Magnetization steps of spins 1/2 on a 15-site fragment of the face-centred cubic lattice

All 15 sites have spin s = 1/2. H = Σ J Sᵢ·Sⱼ over 26 bonds:
J = 1 on 1–3, 1–8, 2–3, 2–9, 3–8, 3–9, 3–10, 4–10, 4–11, 4–12, 4–13, 5–6, 5–7, 5–13, 5–14, 5–15, 6–14, 7–15, 8–10, 9–10, 10–11, 10–12, 11–13, 12–13, 13–14, 13–15
Bound the lowest energy E(S) of each total spin. With M the total Sᶻ, which M are provably the ground state's in H − hM?

Bounds on E(S) are rounded outwards (lower ones down, upper ones up), and the largest ε is rounded up. Gaps, steps and percentages come from the printed numbers.

The polarized state has E(15/2) = 26×0.25 = 6.5. A magnon Σ uᵢS⁻ᵢ lowers this by ε if εuᵢ = Σⱼ J sⱼ(uᵢ − uⱼ). Here Σⱼ J sⱼ is 1 on {1,2,6,7}, 2.5 on {3,5}, 2 on {4}, 1.5 on {8,9,11,12,14,15} and 3 on {10,13}, which leads to ε(ε − 3/2)(ε − 5/2)(ε² − (5/2)ε + 5/4)²(ε⁴ − 8ε³ + (83/4)ε² − 18ε + 33/16)(ε⁴ − 9ε³ + (109/4)ε² − (125/4)ε + 165/16) = 0. The largest ε is the top root of ε⁴ − 9ε³ + (109/4)ε² − (125/4)ε + 165/16, just under 3.847. Magnons are bosons whose hard cores and SᶻSᶻ repulsion (J > 0) only raise the energy, so E(15/2 − k) ≥ 6.5 − 3.847k, and ε is the saturation field.

For S = 11/2, split H − (1951/559)M into solvable pieces, whose minima add up to a lower bound. S(A) sums the spins on the sites A, and a ⊗ b → c gives the sizes of two spins and of their sum. M′ is a piece's own M:
  (418/559) S₁·S₈ − (418/559)M′ is least at 1/2 ⊗ 1/2 → 0: (418/559)×(−3/4) − (418/559)×0 = −627/1118; likewise S₂·S₉, S₆·S₁₄ and S₇·S₁₅
  (1/2) S₄·S₁₁ − (1/2)M′ is least at 1/2 ⊗ 1/2 → 0: (1/2)×(−3/4) − (1/2)×0 = −3/8; likewise S₄·S₁₂
  (5/43) S₃·S(1,2) − (15/86)M′ is least at 1/2 ⊗ 1 → 1/2: (5/43)×(−1) − (15/86)×(1/2) = −35/172; likewise S₅·S(6,7)
  (353/1118) S₃·S(1,2,8) − (353/559)M′ is least at 1/2 ⊗ 3/2 → 1: (353/1118)×(−5/4) − (353/559)×1 = −353/344; likewise S₃·S(1,2,9), S₅·S(6,7,14) and S₅·S(6,7,15)
  (3/52) S₁₀·S(4,8,9,11) − (15/104)M′ is least at 1/2 ⊗ 2 → 3/2: (3/52)×(−3/2) − (15/104)×(3/2) = −63/208; likewise S₁₀·S(4,8,9,12), S₁₃·S(4,11,14,15) and S₁₃·S(4,12,14,15)
  (4/13) S₁₀·S(8,9,11,12) − (10/13)M′ is least at 1/2 ⊗ 2 → 3/2: (4/13)×(−3/2) − (10/13)×(3/2) = −21/13; likewise S₁₃·S(11,12,14,15)
  (5/559) S₁₀·S(4,8,9,11,12) − (15/559)M′ is least at 1/2 ⊗ 5/2 → 2: (5/559)×(−7/4) − (15/559)×2 = −155/2236; likewise S₁₃·S(4,11,12,14,15)
  (76/559) S₁₀·S(3,4,8,9,11,12) is least at 1/2 ⊗ 3 → 5/2: (76/559)×(−2) = −152/559; likewise S₁₃·S(4,5,11,12,14,15)
  (141/1118) S(1,3,8)² − (423/1118)M′ is least at spin 1/2: (141/1118)×(3/4) − (423/1118)×(1/2) = −423/4472; likewise S(2,3,9)², S(5,6,14)² and S(5,7,15)²
  (483/2236) S(3,8,10)² − (1449/2236)M′ is least at spin 1/2: (483/2236)×(3/4) − (1449/2236)×(1/2) = −1449/8944; likewise S(3,9,10)², S(5,13,14)² and S(5,13,15)²
  (1/8) S(4,10,11)² − (3/8)M′ is least at spin 1/2: (1/8)×(3/4) − (3/8)×(1/2) = −3/32; likewise S(4,10,12)², S(4,11,13)² and S(4,12,13)²
  (134/559) S(10,13)·S(4,11,12) − (201/559)M′ is least at 1 ⊗ 3/2 → 1/2: (134/559)×(−5/2) − (201/559)×(1/2) = −67/86
Bonds in several pieces get their full J: 2×353/1118 + 141/559 + 5/43 = 1 on 1–3; 418/559 + 141/559 = 1 on 1–8; 483/1118 + 353/1118 + 141/559 = 1 on 3–8; 2×483/1118 + 76/559 = 1 on 3–10; 2×1/4 + 134/559 + 76/559 + 2×3/52 + 5/559 = 1 on 4–10; 1/2 + 2×1/4 = 1 on 4–11; 483/1118 + 4/13 + 76/559 + 2×3/52 + 5/559 = 1 on 8–10; 4/13 + 1/4 + 134/559 + 76/559 + 3/52 + 5/559 = 1 on 10–11 (and bonds equivalent by symmetry). The pieces' fields total 418/559 + 2×353/559 + 423/1118 + 15/86 = 1433/559 on 1, 2, 6, 7; 2×1449/2236 + 2×353/559 + 2×423/1118 + 15/86 = 1951/559 on 3, 5; 2×1/2 + 4×3/8 + 201/559 + 4×15/104 + 2×15/559 = 1951/559 on 4; 10/13 + 418/559 + 1449/2236 + 353/559 + 423/1118 + 2×15/104 + 15/559 = 1951/559 on 8, 9, 14, 15; 10/13 + 2×1449/2236 + 2×3/8 + 201/559 + 2×15/104 + 15/559 = 1951/559 on 10, 13; 2×10/13 + 1/2 + 2×3/8 + 201/559 + 2×15/104 + 2×15/559 = 1951/559 on 11, 12. The field missing on single spins costs at most 4×(518/559)×(1/2) = 1036/559. Subtract the squares' s(s+1) terms, 18801/4472. The sum is −4×627/1118 − 2×3/8 − 2×35/172 − 4×353/344 − 4×63/208 − 2×21/13 − 2×155/2236 − 2×152/559 − 4×423/4472 − 4×1449/8944 − 4×3/32 − 67/86 − 1036/559 − 18801/4472 = −11665/559, so at M = S, E(S) ≥ −11665/559 + (1951/559)S.

A moment bound minimizes ⟨H⟩ requiring only ⟨O†O⟩ ≥ 0 for spin polynomials O of a given degree (at degree 3, scalars and vectors on connected sites), and that S² acts as S(S+1) in the moments used. From degree 2 it also uses two facts about a sector's lowest state: ⟨[H, Sᵢ·Sⱼ×Sₖ]⟩ = 0, and ⟨[O, [H, O]]⟩ ≥ 0 for O = Σ c Sᵢ·Sⱼ. At S = 11/2 the sizes are 29 (<0.1 s), 661 (1 s) and 1815 (6 s) moments. Certified bounds on E(S), with the pieces retuned for each S:
S | multiplets | magnons ≥ | pieces ≥ | degree 1 ≥ | degree 2 ≥ | degree 3 ≥ | trial ≤
13/2 | 14 | 2.653 | 2.359 | −6.333 | 2.653 | 2.653 | 2.654
11/2 | 90 | −1.194 | −1.672 | −8.016 | −0.722 | −0.711 | −0.708
9/2 | 350 | −5.041 | −4.442 | −9.147 | −2.930 | −2.803 | −2.781
7/2 | 910 | −8.888 | −6.600 | −9.997 | −4.766 | −4.734 | −4.727
5/2 | 1638 | −12.735 | −7.500 | −10.606 | −5.622 | −5.487 | −5.432
3/2 | 2002 | −16.582 | −7.500 | −10.972 | −6.285 | −6.142 | −6.093
1/2 | 1430 | −20.429 | −7.500 | −11.046 | −6.711 | −6.692 | −6.690

Relative to the spectrum's width, about 6.5 + 6.69 = 13.19, the worst gaps to the trial energies are 104% for magnons (at S = 1/2), 16% for pieces (at S = 5/2), 68% for degree 1 (at S = 13/2), 1.5% for degree 2 (at S = 3/2) and 0.42% for degree 3 (at S = 5/2).

M = S is lowest wherever its trial energy − hS is below the lower bound − hS′ of every other spin S′. That proves these steps below saturation:
  M = 1/2 between h = 0 and −6.142 + 6.69 = 0.548
  M = 3/2 between h = −6.093 + 6.692 = 0.599 and −5.487 + 6.093 = 0.606
  M = 7/2 between h = −4.727 + 5.487 = 0.76 and −2.803 + 4.727 = 1.924
  M = 9/2 between h = −2.781 + 4.734 = 1.953 and −0.711 + 2.781 = 2.07
  M = 11/2 between h = −0.708 + 2.803 = 2.095 and 2.653 + 0.708 = 3.361
  M = 13/2 between h = 2.654 + 0.711 = 3.365 and 6.5 − 2.654 = 3.846
The widest of these, at 11/15 of the full M, spans 33% of the saturation field. The table leaves M = 5/2 undecided.